Laser alignment of 4-cyanotoluene at 3 GW/cm²

Treat 4-cyanotoluene (SMILES Cc1ccc(C#N)cc1) as a rigid rotor with polarizabilities 22.2, 14.02 and 8.63 Å³ along its principal axes of inertia a, b and c (B3LYP/def2-SVPD), in a linearly polarized, nonresonant laser. With no angular momentum about the polarization, a state is a function of the polarization's direction n = (x, y, z) in that frame. In GHz, with L = −i n×∇ on the unit sphere, rounded rotational constants, a coupling of 0.3163 per Å³·GW/cm² and an isotropic shift dropped,

H = 5.48 L_x² + 0.972 L_y² + 0.83 L_z² − 12.9x² − 5.1y².

Ignoring nuclear spin, bound the ground level E, the distance δ to the lowest level that is odd under n → −n, and the alignment ⟨x²⟩. All claims are about this model, not about experiment.

Bounds, including derived ones, are rounded outwards (lower ones down, upper ones up). Percentages come from the printed numbers.

Write X = x², Y = y² and Z = z², so that X + Y + Z = 1. Since ‖(iL_x − w·yz)ψ‖² ≥ 0, L_x² ≥ w(Z − Y) − w²YZ for any real w, and cyclically for the other axes. The choices w = (−0.26, 2.86, −2.61) give

5.48 L_x² ≥ −1.4248(Z − Y) − 0.370448YZ,
0.972 L_y² ≥ 2.77992(X − Z) − 7.9505712ZX,
0.83 L_z² ≥ −2.1663(Y − X) − 5.654043XY,

so H ≥ U ≈ −7.9538X − 5.8415Y − 4.2047Z − 0.3704YZ − 7.9506ZX − 5.654XY. A quadratic on a triangle is lowest at a corner, or at a stationary point of an edge or of the inside. The corners give −7.9538, −5.8415 and −4.2047, and the stationary points −8.5089 at (0.736, 0, 0.264), −8.5084 at (0.687, 0.313, 0) and −8.5123 at (0.71, 0.153, 0.137). Hence E ≥ −8.513, where the potential alone gives −12.9.

The table shows what each square is worth, with the other w's optimized again. If the w's add to zero, U is the local energy of the exponential of a quadratic form, as in Barta's method. Slack is the distance to the best upper bound below, −7.9318480787, relative to the zero-point energy 4.97.

choice | bound | slack
all three free | −8.513 | 12%
sum zero: (−0.26, 2.9, −2.64) | −8.518 | 12%
without 5.48 L_x² | −8.566 | 13%
without 0.972 L_y² | −9.74 | 36%
without 0.83 L_z² | −9.50 | 32%

Here the third free parameter gains almost nothing over Barta's form.

From above, |x|² has ⟨x²⟩ = 5/7 and energy 1.802·4/3 − 12.9·5/7 − 5.1/7, so E ≤ −7.540, too high by 7.9% of the zero-point energy. To converge, keep the spherical harmonics of one parity up to degree J (Ritz's upper bound), and among the rest replace the potential by −12.9. That lowers H and leaves only degree J + 2 coupled, while higher degrees lie above 0.83(J + 4)(J + 5) − 12.9.

J (even, odd) | E | odd level | δ | time
0, 1 | [−10.0, −6.0] | [−8.2, −6.9] | [−2.2, 3.1] | 10 ms
2, 3 | [−7.98, −7.82] | [−7.678, −7.657] | [0.14, 0.33] | 10 ms
4, 5 | [−7.9321, −7.9307] | [−7.673553, −7.673456] | [0.2571, 0.2587] | 10 ms
6, 7 | [−7.9318484, −7.9318449] | [−7.67354285, −7.67354267] | [0.258302, 0.258306] | 20 ms
8, 9 | [−7.9318480828, −7.9318480787] | [−7.6735428305, −7.6735428297] | [0.258305, 0.258306] | 30 ms

This passes the three squares at J = 2. Without the laser δ would be 1.802, so it is now 0.14 of that. E is concave in the coefficient 12.9 of −x², with slope −⟨x²⟩. It is at least −7.86481 at 12.8 and −7.9991 at 13, and at most −7.93184 midway. So (−7.86481 + 7.93184)/0.1 ≤ ⟨x²⟩ ≤ (−7.93184 + 7.9991)/0.1, and the a axis of 4-cyanotoluene has 0.6703 ≤ ⟨x²⟩ ≤ 0.6726. The last Ritz state has means (0.671, 0.171, 0.158) for (X, Y, Z), uncertified.

Gaps and ratios use the printed bounds unless stated. Intermediate decimals and uncertified values are each rounded from full precision.